Sharing the kinetic energy among the terms of the potential −0.5/r^(3/2) − 4/√r + r

In the continuum in three dimensions, H = −∇² + V(r) (ħ = 1, mass ½), with V(r) = −0.5/r^(3/2) − 4/√r + r. Bound the lowest level E for ℓ = 0, ℓ = 4 and ℓ = 6 by splitting H into three one-term problems. Errors, in brackets, are relative to the kinetic energy.

Bounds are rounded outwards (lower ones down, upper ones up), and the scaled levels ε are rounded down. Errors come from the printed numbers.

Give each term a share x of T = −∇². The lowest level of a sum is at least the sum of the lowest levels, which by scaling are 0.0625ε/x³ for −0.5/r^(3/2), 4^(4/3) ε/x^(1/3) for −4/√r and x^(1/3) ε for r. Each ε is the level for coefficients of unit size. It depends on λ, where the centrifugal term is (λ² − ¼)/r². Validated node counts bound ε from below. The best shares make ⟨T⟩ equal in the pieces' own ground states. Next, λ²/r² can have its own shares y, so that a piece's kinetic part is proportional to x(−d²/dr² − 1/(4r²)) + yλ²/r², and its own λ is λ√(y/x). The best y make the pieces agree on ⟨1/r²⟩ too. Moments are uncertified, as is a piece's slack, which is its energy in the true state minus its lowest level. Errors are measured from the middle of the true level's interval.

For ℓ = 0, λ = 0.5, and the true level has −2.55483 < E < −2.55482, ⟨T⟩ ≈ 2.58 and ⟨1/r²⟩ ≈ 4.93. With ε = −0.29863, −0.438042 and 2.3381, equal shares give −0.504 − 4.011 + 1.621, or E ≥ −2.90 (13%), and ⟨T⟩ ≈ 4.54, 4.01 and 1.62. Shares 0.382, 0.457 and 0.161 give −0.335 − 3.611 + 1.272, or E ≥ −2.68 (4.9%), with ⟨T⟩ ≈ 2.63, 2.63 and 2.63, and ⟨1/r²⟩ ≈ 6.34, 4.67 and 3.80. With both kinds of share:
term | x | y | own λ | ε | level | ⟨1/r²⟩ | share of slack
−0.5/r^(3/2) | 0.21 | 0.5352 | 0.79821 | −0.0475377 | −0.3208 | 5.07 | 48%
−4/√r | 0.54 | 0.378 | 0.41833 | −0.46054 | −3.5910 | 5.06 | 5%
r | 0.25 | 0.0868 | 0.29462 | 2.10124 | 1.3237 | 5.06 | 47%
This sums to E ≥ −2.589 (1.3%), so y removes 73% of the error. The radial function exp(−½r/b) has ⟨H⟩ ≈ 0.25/b² − 0.221557/b^(3/2) − 2.65868/√b + 3b. At b = 0.308 that is 2.6354 − 1.2962 − 4.7906 + 0.9240, so E ≤ −2.527 (1.1%). The radial function exp(−½(r/b)^1.2) has ⟨H⟩ ≈ 0.467023/b² − 0.340922/b^(3/2) − 3.123783/√b + 2.08988b. At b = 0.427 that is 2.56143 − 1.22184 − 4.78043 + 0.89238, so E ≤ −2.5484 (0.25%).

For ℓ = 4, λ = 4.5, and the true level has 3.582490 < E < 3.582491, ⟨T⟩ ≈ 2.36 and ⟨1/r²⟩ ≈ 0.0989. With ε = −0.00000809249, −0.159171 and 5.79442, equal shares give −0.00001 − 1.458 + 4.018, or E ≥ 2.55 (44%), and ⟨T⟩ ≈ 0.000123, 1.46 and 4.02. Shares 0.0283, 0.232 and 0.7397 give −0.02232 − 1.64481 + 5.24037, or E ≥ 3.5732 (0.39%), with ⟨T⟩ ≈ 2.37, 2.36 and 2.36, and ⟨1/r²⟩ ≈ 0.108, 0.103 and 0.0977. With both kinds of share:
term | x | y | own λ | ε | level | ⟨1/r²⟩
−0.5/r^(3/2) | 0.006 | 0.0311 | 10.245 | −0.000000074455 | −0.021544 | 0.0992
−4/√r | 0.14 | 0.248 | 5.9893 | −0.13424 | −1.641544 | 0.0988
r | 0.854 | 0.7209 | 4.1345 | 5.52847 | 5.245146 | 0.0989
This sums to E ≥ 3.58205 (0.019%), so y removes 95% of the error. The radial function r⁴ exp(−½(r/b)^1.6) has ⟨H⟩ ≈ 2.680944/b² − 0.0945816/b^(3/2) − 2.258897/√b + 3.280526b. At b = 1.07 that is 2.341640 − 0.085454 − 2.183758 + 3.510163, so E ≤ 3.58260 (0.0046%).

For ℓ = 6, λ = 6.5, and the true level has 5.207960 < E < 5.207961, ⟨T⟩ ≈ 2.75 and ⟨1/r²⟩ ≈ 0.0577. With ε = −0.00000101928, −0.127737 and 7.1559, equal shares give −2×10⁻⁶ − 1.170 + 4.962, or E ≥ 3.79 (52%), and ⟨T⟩ ≈ 0.0000155, 1.17 and 4.96. Shares 0.0162, 0.176 and 0.8078 give −0.01498 − 1.44730 + 6.66447, or E ≥ 5.2021 (0.21%), with ⟨T⟩ ≈ 2.77, 2.74 and 2.75, and ⟨1/r²⟩ ≈ 0.0623, 0.0593 and 0.0574. With both kinds of share:
term | x | y | own λ | ε | level | ⟨1/r²⟩
−0.5/r^(3/2) | 0.0032 | 0.0174 | 15.157 | −0.00000000757692 | −0.014452 | 0.0576
−4/√r | 0.1 | 0.185 | 8.8410 | −0.105672 | −1.445573 | 0.0576
r | 0.8968 | 0.7976 | 6.1300 | 6.91432 | 6.667781 | 0.0578
This sums to E ≥ 5.20775 (0.0077%), so y removes 96% of the error. The radial function r⁶ exp(−½(r/b)^1.7) has ⟨H⟩ ≈ 4.3059633/b² − 0.0808623/b^(3/2) − 2.155687/√b + 3.550767b. At b = 1.25 that is 2.755817 − 0.057860 − 1.928105 + 4.438459, so E ≤ 5.20832 (0.013%).